Onsager's lower bound for Cf⁶⁹⁺

Cf⁶⁹⁺ (copper-like californium) has 29 electrons and a fixed nucleus, with H = Σᵢ(−½∇ᵢ² − 98/rᵢ) + W (continuum, nonrelativistic, atomic units), where W sums 1/rᵢⱼ over 406 pairs. Bound its lowest energy E by replacing W with a one-electron potential.

Bounds are rounded outwards (lower ones down, upper ones up). Gaps and percentages come from the printed numbers.

The Hartree–Fock determinant [Ar] 3d¹⁰ 4s ²S gives E ≤ −25477. Its repulsion, 3412, is a spherical Hartree energy of 3717 less X = 305 for exchange and self-interaction. Dropping W leaves hydrogenic shells with 2, 8, 18 and 1 electrons, so E ≥ −98²(2/2 + 8/8 + 18/18 + 1/32) ≥ −29113.

Smear each electron into a unit cloud ∝ exp(−|x − xᵢ|²/s²). By Newton's theorem two clouds repel by at most 1/rᵢⱼ, and the 29 clouds minus any screening charge σ have positive Coulomb energy, a square that we drop. If σ is a sum of Gaussians with charges q and radii a,

W ≥ Σᵢu(rᵢ) − D,  u(r) = Σq erf(r/√(a² + s²))/r − 1/(√(2π)s),  D = ΣΣqq′/√(π(a² + a′²)).

The electrons are now independent, so E is at least the sum of the 29 lowest levels of −½∇² − 98/r + u, less D. One Gaussian, with q = 27, a = 0.087 and s = 0.03, makes u = 27 erf(r/√0.008469)/r − 1/(0.03√(2π)) and D = 27²/(0.087√(2π)) ≤ 3342.87. Sturm counts bound the levels from below, per electron: 1s² −4488.22, 2s² −929.66, 2p⁶ −917.69, 3s² −358.59, 3p⁶ −348.82, 3d¹⁰ −326.03, 4s −196.22, so E ≥ −22608.52 − 3342.87 ≥ −25952.

Mean radii run from 0.015 to 0.29, so let each electron take, at each r, the allowed s that makes u largest. Each row refits the parameters (the first four rows start from the later ones), and its gap is measured from −25477.

Gaussians in σ | total charge | allowed widths | E ≥ | gap | gap/X | seconds
1 | 27 | 0.03 | −25952 | 475 | 1.56 | 0.4
4 | 28.95 | 0.027 | −25899 | 422 | 1.38 | 0.3
4 | 28.95 | 0.018, 0.043 | −25807 | 330 | 1.08 | 0.5
4 | 28.9 | 0.015, 0.027, 0.051 | −25786 | 309 | 1.01 | 0.5
1 | 26.1 | all | −25869 | 392 | 1.29 | 0.2
2 | 28.1 | all | −25766 | 289 | 0.948 | 0.3
3 | 28.7 | all | −25760 | 283 | 0.928 | 1
4 | 28.9 | all | −25759 | 282 | 0.925 | 1

Of the first row's gap, more Gaussians alone remove 11%, free widths alone 17%, and both 41%.

With the single width 0.027, (q, a) = (0.95, 0.031), (4.8, 0.04), (10.9, 0.092), (12.3, 0.14) gives D ≤ 3450.79 and, per electron, the lower bounds 1s² −4460.78, 2s² −924.36, 2p⁶ −908.31, 3s² −355.09, 3p⁶ −345.57, 3d¹⁰ −325.19, 4s −192.03, so E ≥ −22447.67 − 3450.79 ≥ −25899.

The last row's (q, a) = (1.5, 0.014), (4.8, 0.038), (10.4, 0.088), (12.2, 0.15) gives D ≤ 3565.35 (the unrounded sum of self-energies near 64.1, 242, 490, 396 and cross terms near 201, 198, 137, 588, 427, 823). At a few radii, with one term for each Gaussian and the smeared electron's self-energy last, adding the terms as rounded:

r | best s | u(r) | screened charge 98 − ru
0.01 | 0.011 | 86 + 134 + 132 + 91 − 36 = 407 | 93.9
0.02 | 0.013 | 65 + 124 + 130 + 91 − 31 = 379 | 90.4
0.05 | 0.022 | 29.8 + 85.7 + 117.4 + 87.6 − 18.1 = 302.4 | 82.9
0.1 | 0.037 | 15.0 + 47.6 + 89.6 + 78.1 − 10.8 = 219.5 | 76.1
0.2 | 0.072 | 7.5 + 24.0 + 51.3 + 55.6 − 5.5 = 132.9 | 71.4
0.5 | 0.22 | 3.00 + 9.59 + 20.74 + 24.21 − 1.81 = 55.73 | 70.1

Its lowest levels, beside those of the bare nucleus:

subshell | electrons | −98²/2n² | level ≥ | running sum
1s | 2 | −4802 | −4410.62 | −8821.24
2s | 2 | −1201 | −916.97 | −10655.18
2p | 6 | −1201 | −897.02 | −16037.30
3s | 2 | −534 | −350.23 | −16737.76
3p | 6 | −534 | −340.67 | −18781.78
3d | 10 | −534 | −322.91 | −22010.88
4s | 1 | −300 | −182.58 | −22193.46

So E ≥ −22193.46 − 3565.35 ≥ −25759, and the gap of 282 is 1.1% of the upper bound's size and 8.3% of the repulsion. Deleting each Gaussian in turn, without refitting, costs 55, 250, 506 and 397.

Evaluating each step in the determinant splits the gap (uncertified):

source | first row | last row
smearing | 239.1 | 125.6
square: clouds about their mean | 182.1 | 153.9
square: that mean minus σ | 47.3 | 0.3
the rest: orbital relaxation, mesh and rounding | 6.5 | 2.2

The hole energy, u minus the potential of σ, stands in for exchange. Per electron:

orbital | ⟨r⟩ | s there | exchange | hole energy | ratio
1s | 0.015 | 0.012 | −34.4 | −52.8 | 1.5
2s | 0.064 | 0.027 | −14.2 | −24.7 | 1.7
2p | 0.054 | 0.024 | −14.1 | −27.5 | 2.0
3s | 0.16 | 0.056 | −6.89 | −12.6 | 1.8
3p | 0.15 | 0.052 | −6.72 | −13.4 | 2.0
3d | 0.13 | 0.046 | −6.62 | −14.4 | 2.2
4s | 0.29 | 0.11 | −2.32 | −6.19 | 2.7

Summed over the determinant's electrons, hole energies overshoot exchange by 37, 101, 129 and 3.9 in shells n = 1, 2, 3 and 4. The gap is 1.6 times the 4s orbital's binding energy, 180.